11 repelling beads joined by 10 springs into a tree

Classical beads a to k move in a plane. Each of the springs ab, bc, cd, de, dg, dh, di, dj, dk, ef has the energy r²/2, and each of the 55 pairs of beads adds −ln r, r being their distance. Springs can cross. Enclose the lowest energy E₀.

Bounds are rounded outwards (lower ones down, upper ones up), the best c down, and energies in other dimensions up. Unless stated otherwise, gaps come from the printed bounds, and shares of the gap are rounded so that they add up.

For any w > 0, −ln r ≥ m(w) − wr²/2 with m = (1 + ln w)/2, and equality at w = 1/r². Giving each pair a weight w leaves Σ m(w) plus a quadratic form in the positions, with the matrix Ω = L − L(w), where L is the springs' graph Laplacian and L(w) that of the weights. So Ω ⪰ 0 proves E₀ ≥ Σ m(w).

Equal weights. The degrees are 1, 2, 2, 7, 2, 1, 1, 1, 1, 1, 1, and det(λ − L) = λ(λ − 1)⁴(λ⁶ − 16λ⁵ + 86λ⁴ − 202λ³ + 211λ² − 86λ + 11). Its lowest nonzero root, 0.2396, must cover the eigenvalue 11w of L(w), so w = 0.02178 (rounded down) and E₀ ≥ −77.74.

Paths. There are 10, 24, 13, 7, 1 pairs at graph distances D = 1, 2, 3, 4, 5. Try w = c/D². By Cauchy–Schwarz a pair's r² is at most D times the sum of r² along a shortest path, so it loads each spring there by c/D, shared equally among such paths. The loads, divided by c, are
cd: 1 + 7/2 + 8/3 + 7/4 + 1/5 = 9.1167
de: 1 + 7/2 + 7/3 + 2/4 + 1/5 = 7.5333
bc: 1 + 2/2 + 7/3 + 7/4 + 1/5 = 6.2833
dg dh di dj dk: 1 + 6/2 + 2/3 + 1/4 = 4.9167
ef: 1 + 1/2 + 6/3 + 1/4 + 1/5 = 3.95
ab: 1 + 1/2 + 1/3 + 6/4 + 1/5 = 3.5333
Loads up to 1 keep Ω ⪰ 0, so c ≈ 0.1097. The unrounded c gives m ≈ −0.6051, −1.2982, −1.7037, −1.9913, −2.2145 and E₀ ≥ −75.51. Testing Ω directly allows c = 0.174, for −62.83.

Free weights. E is convex in the Gram matrix of the beads, so its minimum in 10 dimensions is easy to find, and its unrounded distances give the best w, here rounded down.
pairs | D | r | w | m | r in 2D
ab | 1 | 1.704 | 0.344 | −0.0336 | 1.71
bc | 1 | 2.585 | 0.149 | −0.4519 | 2.61
cd | 1 | 3.549 | 0.0794 | −0.7666 | 3.70
de | 1 | 3.123 | 0.102 | −0.6414 | 3.32
dg dh di dj dk | 1 | 1.978 | 0.255 | −0.1832 | 1.63–2.18
ef | 1 | 1.873 | 0.285 | −0.1276 | 1.90
ac | 2 | 4.289 | 0.0543 | −0.9566 | 4.32
bd | 2 | 6.133 | 0.0265 | −1.3153 | 6.31
ce | 2 | 6.278 | 0.0253 | −1.3385 | 6.96
cg ch ci cj ck | 2 | 4.285 | 0.0544 | −0.9557 | 2.83–5.27
df | 2 | 4.996 | 0.04 | −1.1094 | 5.22
eg eh ei ej ek | 2 | 3.767 | 0.0704 | −0.8268 | 2.39–4.78
gh gi gj gk hi hj hk ij ik jk | 2 | 3.018 | 0.109 | −0.6082 | 1.71–3.88
ad | 3 | 7.838 | 0.0162 | −1.5614 | 8.02
be | 3 | 8.774 | 0.0129 | −1.6753 | 9.56
bg bh bi bj bk | 3 | 6.687 | 0.0223 | −1.4016 | 5.31–7.86
cf | 3 | 8.063 | 0.0153 | −1.5900 | 8.86
fg fh fi fj fk | 3 | 5.447 | 0.0337 | −1.1951 | 4.15–6.67
ae | 4 | 10.444 | 0.00916 | −1.8465 | 11.26
ag ah ai aj ak | 4 | 8.330 | 0.0144 | −1.6203 | 6.99–9.56
bf | 4 | 10.499 | 0.00907 | −1.8514 | 11.44
af | 5 | 12.140 | 0.00678 | −1.9969 | 13.14
Ω has the diagonal 0.498, 1.347, 1.405, 5.461, 1.214, 0.475, 0.114, 0.114, 0.114, 0.114, 0.114, and exact elimination finds only the positive pivots 0.498, 0.482, 0.139, 0.311, 0.357, 0.0005, 0.004, 0.004, 0.003, 0.002. So E₀ ≥ −54.26. Weights of 14 digits (<0.01 s) give −54.19, and with the best of 150 descents in 2D,
−54.19 ≤ E₀ ≤ −52.18.

Relative to the spring energy, which the virial theorem fixes at 27.5, the gap is 93% with equal weights, 85% with paths, 39% with the best c and 7.3% with free weights. The relaxed optimum spans 6 dimensions (numerically), with Σx² = 127, 10.8, 4.55, 4.55, 4.55, 4.55 along its principal axes. The trial has Σx² = 152, 13.4. Of the gap, from unrounded values, 0.3% is the quadratic form Ω, and the tangents lose 99.7%, led by the rows of gh (43.4%), eg (17.3%) and cg (14.3%). The best energies found in 1D (−46.96) and in 3D (−53.57) obey the same bound.